The transverse-field Ising model on an 11-site fragment of the body-centred cubic lattice, at Γ = 4

With Pauli matrices on 11 sites, H = C − Γ Σ Xᵢ and C = Σ J ZᵢZⱼ over 16 bonds:
J = −1 on 1–2, 1–3, 2–4, 2–5, 3–5, 3–6, 3–7, 4–8, 5–8, 5–9, 6–9, 7–9, 8–10, 8–11, 9–10, 9–11
Bound the lowest energy E₀.

Bounds are rounded outwards (lower ones down, upper ones up), and the values g(b) are rounded down before they are summed. Errors come from the printed bounds.

C is least, −16, in 2 configurations, such as all up. So −16 − 11×4 = −60 ≤ E₀ ≤ −44, the energy with every X = 1. Give each site half of its bonds' energy, of size at most ½Σ|J|. Xᵢ anticommutes with that, so E₀ ≥ −6×√(4² + 1²) − √(4² + 1.5²) − 3×√(4² + 2²) − √(4² + 2.5²) ≥ −47.145.

No off-diagonal element is positive, so E₀ ≥ min Hψ/ψ over configurations, for any ψ > 0 (Barta). Take ψ = r^(C/2) with r = 0.886. If flipping site i raises C by 2bᵢ, then Hψ/ψ = Σ g(bᵢ) with g(b) = −b/2 − 4×0.886ᵇ, which is at least −4.684 at b = 5, −4.465 at 4, −4.283 at 3, −4.14 at 2, −4.044 at 1, −4 at 0, −4.015 at −1, −4.096 at −2, −4.252 at −3, −4.492 at −4, −4.827 at −5. The worst configuration at each value of C:
C | configurations | down spins of the worst | Hψ/ψ
−16 | 2 | {} | g(5) + 3g(4) + g(3) + 6g(2) ≥ −47.202
−12 | 12 | {1} | g(5) + 2g(4) + 6g(2) + g(1) + g(−2) ≥ −46.594
−10 | 8 | {2} | g(5) + 2g(4) + 5g(2) + 2g(0) + g(−3) ≥ −46.566
−8 | 64 | {3} | g(5) + g(4) + g(3) + 4g(2) + 3g(0) + g(−4) ≥ −46.484
−6 | 136 | {9} | 2g(4) + g(3) + 3g(2) + 4g(0) + g(−5) ≥ −46.46
−4 | 180 | {3,4} | g(5) + 4g(2) + g(1) + 3g(0) + g(−2) + g(−4) ≥ −45.876
−2 | 368 | {2,3} | g(5) + g(4) + 2g(2) + 4g(0) + g(−2) + g(−3) + g(−4) ≥ −46.269
0 | 508 | {2,9} | 2g(4) + 7g(0) + g(−3) + g(−5) ≥ −46.009
2 | 368 | {3,9} | g(4) + g(3) + g(2) + 4g(0) + 2g(−2) + g(−4) + g(−5) ≥ −46.399
4 | 180 | {1,5,6,7} | 4g(2) + 2g(−1) + 3g(−2) + 2g(−4) ≥ −45.862
6 | 136 | {2,3,8} | g(5) + 4g(0) + 3g(−2) + g(−3) + 2g(−4) ≥ −46.208
8 | 64 | {2,3,9} | g(4) + 3g(0) + 4g(−2) + g(−3) + g(−4) + g(−5) ≥ −46.42
10 | 8 | {3,8,9} | g(3) + 2g(0) + 5g(−2) + 2g(−4) + g(−5) ≥ −46.574
12 | 12 | {1,2,3,8,9} | g(2) + g(−1) + 6g(−2) + 2g(−4) + g(−5) ≥ −46.542
16 | 2 | {2,3,8,9} | 6g(−2) + g(−3) + 3g(−4) + g(−5) ≥ −47.131
So Barta's bound is E₀ ≥ −47.202.

The eigenvector certifies −45.05923 ≤ E₀ ≤ −45.05922. It has mean X ≈ 0.97, and weight ≈ 0.0090 on the 2 minima of C. Optimized Barta and Rayleigh bounds, with sizes counted after symmetry, and errors from that upper end relative to the 1.05922 that it gains below −44:
  log ψ ∝ C (1 parameter): −47.177 (200%) and −45.038 (2.0%)
  a weight per bond (7 parameters): −47.084 (191%) and −45.039 (1.9%)
  + ZᵢZⱼ at distance 2 (17 parameters, 0.2 s): −45.318 (24%) and −45.05841 (0.076%)
  + all ZᵢZⱼ (22 parameters, 0.2 s): −45.150 (8.6%) and −45.05912 (<0.01%)
  + any function of each bᵢ (30 parameters, 0.2 s): −45.091 (3.0%) and −45.05920 (<0.01%)
Minimizing ⟨H⟩ subject only to ⟨O†O⟩ ≥ 0 needs no enumeration. It gives −45.086 (2.5%; 72 moments) with O spanned by 1 and single Paulis, −45.086 (2.5%; 139 moments) with bond ZZ too and −45.05968 (0.043%; 751 moments, 2 s) with all bond strings.

The two simple lower bounds at other fields, each retuned:
Γ | anticommutation ≥ | r | Barta ≥ | E₀ ≤
0.25 | −16.27 | 0.49 | −16.44 | −16.13
1 | −19.69 | 0.6861 | −19.97 | −18.12
3 | −37.05 | 0.8535 | −37.12 | −34.48
10 | −111.32 | 0.9515 | −111.33 | −110.40